A particle in a heptomino

· A · ·
· B C D
E F · ·
· G · ·

A to G are unit squares. Bound the lowest eigenvalue λ of the continuum −∇² in the lettered region, with ψ = 0 on its walls. How is the kinetic energy shared between the directions?

Bounds, including the ranges in percent, are rounded outwards (lower ones down, upper ones up). Gaps and those ranges come from the printed bounds.

Enlarging the region lowers λ, so the enclosing 4×4 box gives λ ≥ π²(1/16 + 1/16) ≥ 1.233. Rounding it into a disc of the same area 7 also lowers it (Faber–Krahn), so λ ≥ 2.4048²π/7 ≥ 2.595. Along a wall-to-wall chord of length ℓ, the kinetic energy is at least π²/ℓ² per unit probability. Summed over the axis-parallel chords through a point, 1/ℓ² is 1/16 + 1/9 = 25/144 in B; 1/16 + 1/4 = 5/16 in F; 1/16 + 1 = 17/16 in A and G; 1/9 + 1 = 10/9 in C and D; 1/4 + 1 = 5/4 in E. So λ ≥ 25π²/144 ≥ 1.713.

The inscribed 1×4 rectangle ABFG gives λ ≤ 17π²/16 ≤ 10.49. A better trial state mixes the normalized ground states of three rectangles, each extended by zero: u₁ on ABFG (1×4, level 10.49), u₂ on BCD (3×1, level 10.97) and u₃ on EF (2×1, level 12.34). Where they overlap, (∫uᵢuⱼ, ∫∇uᵢ·∇uⱼ) is (0.207, 0.356) for u₁u₂; (0.347, 1.08) for u₁u₃. These are rounded to the safe side, and ψ = 10u₁ + 6u₂ + 5u₃ has ∫ψ² ≥ 220.54 and ∫|∇ψ|² ≤ 1903.14, so λ ≤ 8.630.

Hersch's method gives each shared edge its own number p, and adds p∫ψ² over that edge to the energy on one side and −p∫ψ² on the other, which changes nothing in total. Each square then separates into intervals with these Robin coefficients at their ends (∞ at walls), and λ is at least the lowest square's level. The table gives each interval's two coefficients and its ground state, with rounded constants and coordinates measured within the square, and adds up the exact levels, each rounded down.

square | x ends: ground state | y ends: ground state | level ≥
A | (∞, ∞): sin(πx) | (−1.9, ∞): sinh(1.80(1−y)) | 9.86 − 3.24 = 6.62
B | (∞, 1.9): sin(2.27x) | (0, 1.9): cos(1.06y) | 5.14 + 1.12 = 6.26
C | (−1.9, 1.9): exp(−1.9x) | (∞, ∞): sin(πy) | −3.61 + 9.86 = 6.25
D | (−1.9, ∞): sinh(1.80(1−x)) | (∞, ∞): sin(πy) | −3.24 + 9.86 = 6.62
E | (∞, −1.9): sinh(1.80x) | (∞, ∞): sin(πy) | −3.24 + 9.86 = 6.62
F | (1.9, ∞): sin(2.27(1−x)) | (1.9, 0): cos(1.06(1−y)) | 5.14 + 1.12 = 6.26
G | (∞, ∞): sin(πx) | (∞, −1.9): sinh(1.80y) | 9.86 − 3.24 = 6.62

Hence λ ≥ 6.25, set by C. Subdividing tightens this. Each row below uses the optimal p on its grid for the lower bound, and Rayleigh–Ritz with piecewise biquadratic functions for the upper one. Graded parts grow as 1:3:5:… from both ends.

parts per side | numbers p | functions | lower | upper | gap/upper | time
1 | 6 | 13 | 6.32 | 7.55 | 16% | 6 ms
2 equal | 40 | 81 | 6.62 | 7.44 | 11% | 10 ms
4 equal | 192 | 385 | 6.96 | 7.36 | 5.4% | 20 ms
8 equal | 832 | 1665 | 7.14 | 7.33 | 2.6% | 70 ms
8 graded | 832 | 1665 | 7.225 | 7.311 | 1.2% | 70 ms
16 graded | 3456 | 6913 | 7.282 | 7.308 | 0.36% | 0.3 s

The certificate's 6.25 closes 78% of the gap between Faber–Krahn's 2.595 and the upper bound 7.308.

Let T be the ground state's kinetic energy along the x axis. Multiplying that term by t is the same as dividing lengths along the axis by √t, and the new level is at most 7.308 + (t − 1)T.

t | lower | upper | hence
0.25 | 2.7232 | 2.7326 | T ≤ 6.12
0.64 | 5.364 | 5.392 | T ≤ 5.40
0.81 | 6.321 | 6.356 | T ≤ 5.20
1.21 | 8.175 | 8.222 | T ≥ 4.12
1.44 | 9.021 | 9.071 | T ≥ 3.89
4 | 13.536 | 13.562 | T ≥ 2.07

With 7.282 ≤ λ ≤ 7.308, T is 56% to 72% of λ along x (the best trial state has 64.1%).